Randomly cut springs in a harmonic honeycomb lattice with second neighbours: the zero-point energy

Atoms of mass 1 on the infinite honeycomb lattice with second neighbours (short bonds to first and long bonds to second neighbours) have one displacement x each. A site has 3 short bonds and 6 long bonds. A bond costs ½K(x_i − x_j)², with K = 4 (short) and 1 (long). Independently, with probability 1/2, each short bond is removed.
Bound the quantum ground-state energy per atom, e, with ħ = 1.

Bounds and ranges, including those in percent, are rounded outwards (lower ends down, upper ends up). Gaps and other percentages come from the printed bounds.

Let ξ = 1 or 0 be the factor on a short bond's stiffness, so that ξ_k = ⟨ξᵏ⟩ = 1/2 for every k ≥ 1. With D the force-constant matrix in mass-weighted coordinates, e = ½ tr √D per atom. This is 2.05468 to 2.05472 if every ξ = 1, and 1.18522 to 1.18525 if every ξ = 0. It is jointly concave in the ξ's and, as a trace norm, jointly convex in their square roots. By Jensen's inequality, the uniform crystal with ξ = 1/2 gives e ≤ 1.690, and that with ξ = 1/4 = ⟨√ξ⟩² gives e ≥ 1.467. Raising one ξ lowers D^(−1/2), and with it the slope of e in any other, so e is also concave in the probability. Two pure domains thus give e ≥ 1/2 × 2.05468 + 1/2 × 1.18522 ≥ 1.619.

At most μ₀ = 1 mode per atom can have ω > 0. The moments μ_k = tr Dᵏ per atom are sums over closed walks on the springs. Staying on one has the weight K(1/m_i + 1/m_j), and stepping to another at the same atom ±K/m. Using one short bond j times brings a factor ξ_j:
μ₁ = 6 + 12ξ₁ = 12
μ₂ = 42 + 144ξ₁ + 96ξ₂ + 96ξ₁² = 186
μ₃ = 312 + 1512ξ₁ + 1728ξ₂ + 1440ξ₁² + 768ξ₃ + 2304ξ₁ξ₂ + 384ξ₁³ = 3300
μ₄ = 2394 + 14976ξ₁ + 23040ξ₂ + 19584ξ₁² + 18432ξ₃ + 49152ξ₁ξ₂ + 1536ξ₁³ + 6144ξ₄ + 24576ξ₁ξ₃ + 13824ξ₂² + 21504ξ₁²ξ₂ = 63354

Now 2e sums ω over the modes, and μ_k sums ω²ᵏ. By Hölder's inequality, e ≤ ½√(μ₀μ₁) ≤ 1.7321 and e ≥ ½√(μ₁³/μ₂) ≥ 1.5240. Polynomials that are nonnegative for ω ≥ 0 and have no odd power beyond ω, summed over the modes, do better:
(ω − 3)²(ω − 4)²(ω² + 14ω + 61) = ω⁶ − 62ω⁴ + 2245ω² − 8232ω + 8784 ≥ 0, so 16464e ≤ 8784μ₀ + 2245μ₁ − 62μ₂ + μ₃, or e ≤ 1.6699.
ω(ω − 3)²(ω − 5)²(79ω³ + 1264ω² + 7201ω + 15360) = 79ω⁸ − 5597ω⁶ + 145549ω⁴ − 2066175ω² + 3456000ω ≥ 0, so 6912000e ≥ 2066175μ₁ − 145549μ₂ + 5597μ₃ − 79μ₄, or e ≥ 1.6185.

Such polynomials with n double roots need the moments up to μ_2n, and the best roots are Gauss nodes. The moments are exact, from an expansion in the fluctuations of ξ with the listed number of terms.
n | μ_2n/μ_(2n−1) | terms | e ≥ | e ≤ | gap/upper bound | seconds from n − 1 to n
2 | 19.2 | 130 | 1.627 | 1.667 | 2.4% | 0.003
3 | 20.9 | 866 | 1.6456 | 1.6595 | 0.84% | 0.008
4 | 21.8 | 5534 | 1.6507 | 1.6573 | 0.40% | 0.03
5 | 22.3 | 34865 | 1.6528 | 1.6565 | 0.22% | 0.2
6 | 22.7 | 213245 | 1.65390 | 1.65606 | 0.13% | 1
7 | 23.0 | 1286479 | 1.65446 | 1.65587 | 0.085% | 10
In all, 1.65446 ≤ e ≤ 1.65587.

The random mixture lies 2.12% to 2.22% above two pure domains. At other probabilities, with n = 6:
probability | μ₁ | μ₂ | e ≥ | e ≤ | excess over domains
0.1 | 16.8 | 335.76 | 1.97804 | 1.97974 | 0.52% to 0.62%
0.25 | 15 | 276 | 1.86083 | 1.86271 | 1.2% to 1.4%
0.75 | 9 | 108 | 1.43036 | 1.43261 | 1.9% to 2.2%
0.9 | 7.2 | 66.96 | 1.28615 | 1.28835 | 1.0% to 1.3%